Ground-state bootstrap of a double well coupled to a harmonic mode

On the whole of ℝ², with ħ = 1, H = 0.125p_x² + 0.5p_y² + V and
  V = 0.25(x² − 2)² + (y − x)².
Bound the ground energy E₀ on both sides.

Bounds, including derived ones, are rounded outwards (lower ones down, upper ones up). Widths, growth factors and percentages come from the printed numbers, and keep two significant digits.

Expanded, V = 0.25x⁴ − 2xy + y² + 1. The ground state is invariant under (x, y) → (−x, −y). The partial derivatives of V are
  V_x = x³ − 2y
  V_y = −2x + 2y
Stationarity, ⟨[H, O]⟩ = 0, gives
  O = xp_x: ⟨p_x²⟩ = 4⟨x⁴⟩ − 8⟨xy⟩
  O = yp_y: ⟨p_y²⟩ = −2⟨xy⟩ + 2⟨y²⟩
  O = 4xp_y − yp_x: −⟨x³y⟩ − 8⟨x²⟩ + 8⟨xy⟩ + 2⟨y²⟩ = 0
So E₀ = ⟨ε⟩, with ε = 0.75x⁴ − 4xy + 2y² + 1.

Every state has ⟨O†O⟩ ≥ 0, and the ground state also has ⟨O†[H, O]⟩ ≥ 0, as O cannot lower its energy. For O = ∂_x + W, with a polynomial W, these are ⟨P⟩ ≥ 0 and ⟨N⟩ ≥ 0, where
  P = 4xV_x + W² − W_x, N = ½V_xx − 2WV_x + 0.125W_x² + 0.5W_y², and likewise in the other variables, with their own ⟨p²⟩ from above as the first term of P.

From below:
  O = ∂_x + 1.4x − 1.2y: P₁ = 4x⁴ + 1.96x² − 11.36xy + 1.44y² − 1.4
  O = ∂_y − 1.2x + 1.2y: P₂ = 1.44x² − 4.88xy + 3.44y² − 1.2
  ε − 0.125P₁ − 0.5P₂ = 0.25x⁴ − 0.965x² − 0.14xy + 0.1y² + 1.775
This equals 0.73 + Σ vᵀGv, where the positive pivots of G's Gaussian elimination show that it is a sum of squares:
  v = (x², 1), G = [0.25, −0.5075; −0.5075, 1.045], pivots ≈ 0.25, 0.015
  v = (y, x), G = [0.1, −0.07; −0.07, 0.05], pivots ≈ 0.10, 0.0010
Hence E₀ ≥ 0.73.

Give weight 1 to x and weight 2 to y and each momentum. Both conditions, for all O up to a total weight, and stationarity, for products of two such O, form a semidefinite program in the moments. Its least and greatest ⟨H⟩ bound E₀, and its duals are checked exactly. The width between the bounds is relative to the zero-point energy, E₀ − min V ≈ 1.22.

constraints | free moments | lower | upper | width | seconds
⟨V⟩ with position moments only | 4 | 0 | none | — | 0.02
weight 2, without ⟨O†[H, O]⟩ ≥ 0 | 4 | 0.80 | none | — | 0.02
weight 2 (6 operators) | 4 | 0.80 | 1.51 | 0.58 | 0.03
weight 3 (10 operators) | 8 | 1.158 | 1.51 | 0.29 | 0.05
weight 4 (20 operators) | 13 | 1.2156 | 1.235 | 0.016 | 0.09
weight 5 (30 operators) | 22 | 1.216786 | 1.2233 | 0.0053 | 0.2
weight 6 (50 operators) | 29 | 1.21685482 | 1.2168575 | 2.2×10⁻⁶ | 0.7
weight 7 (70 operators) | 45 | 1.21685496 | 1.21685498 | 1.6×10⁻⁸ | 2

Trial states give E₀ ≤ 1.300 (Hartree product) and E₀ ≤ 1.21685499 (44 oscillator states a variable). The bootstrap's upper bound passes the first at weight 4.

With constraints left out at weight 5, each bound's distance from the opposite end of the best interval, [1.21685496, 1.21685498], grows by the factor in brackets:

restriction | lower | upper
momenta appear in no product | 1.130 (×1300) | 1.49 (×42)
⟨O†O⟩ only without momenta | 1.2147 (×31) | 1.247 (×4.7)
⟨O†[H, O]⟩ ≥ 0 only to weight 4, stationarity kept | 1.2156 (×18) | 1.235 (×2.8)
⟨O†O⟩ only to weight 4 | 1.21667 (×2.7) | 1.2242 (×1.1)
no O of weight 5 acts on y | 1.21639 (×6.7) | 1.2263 (×1.5)

The same constraints bound other means. The further columns are uncertified.

mean of | certified at weight 5 | a loose optimum at weight 2, without ⟨O†[H, O]⟩ ≥ 0 | Hartree product state
x² | [1.665, 1.710] | 2.013 | 1.78
y² | [1.942, 1.993] | 2.25 | 2.03
xy | [1.608, 1.656] | 1.94 | 1.67
x⁴ | [3.68, 3.82] | 4.050 | 3.91
p_x² | [1.88, 2.02] | 0.71 | 2.28

The loose optimum has ⟨x⁴⟩/⟨x²⟩² = 1.00, as if |x| took a single value, while the true ratio is in [1.25, 1.38]. A Gaussian with variances 0.11 and 0.35, centred at (1.3, 1.3), gives E₀ ≤ 1.3032, above the best upper bound by 7.1% of the zero-point energy. The harmonic approximation min V + ½Σω, with min V ≈ 0 and ω ≈ 0.848, 1.668, gives 1.258, which is provably too high.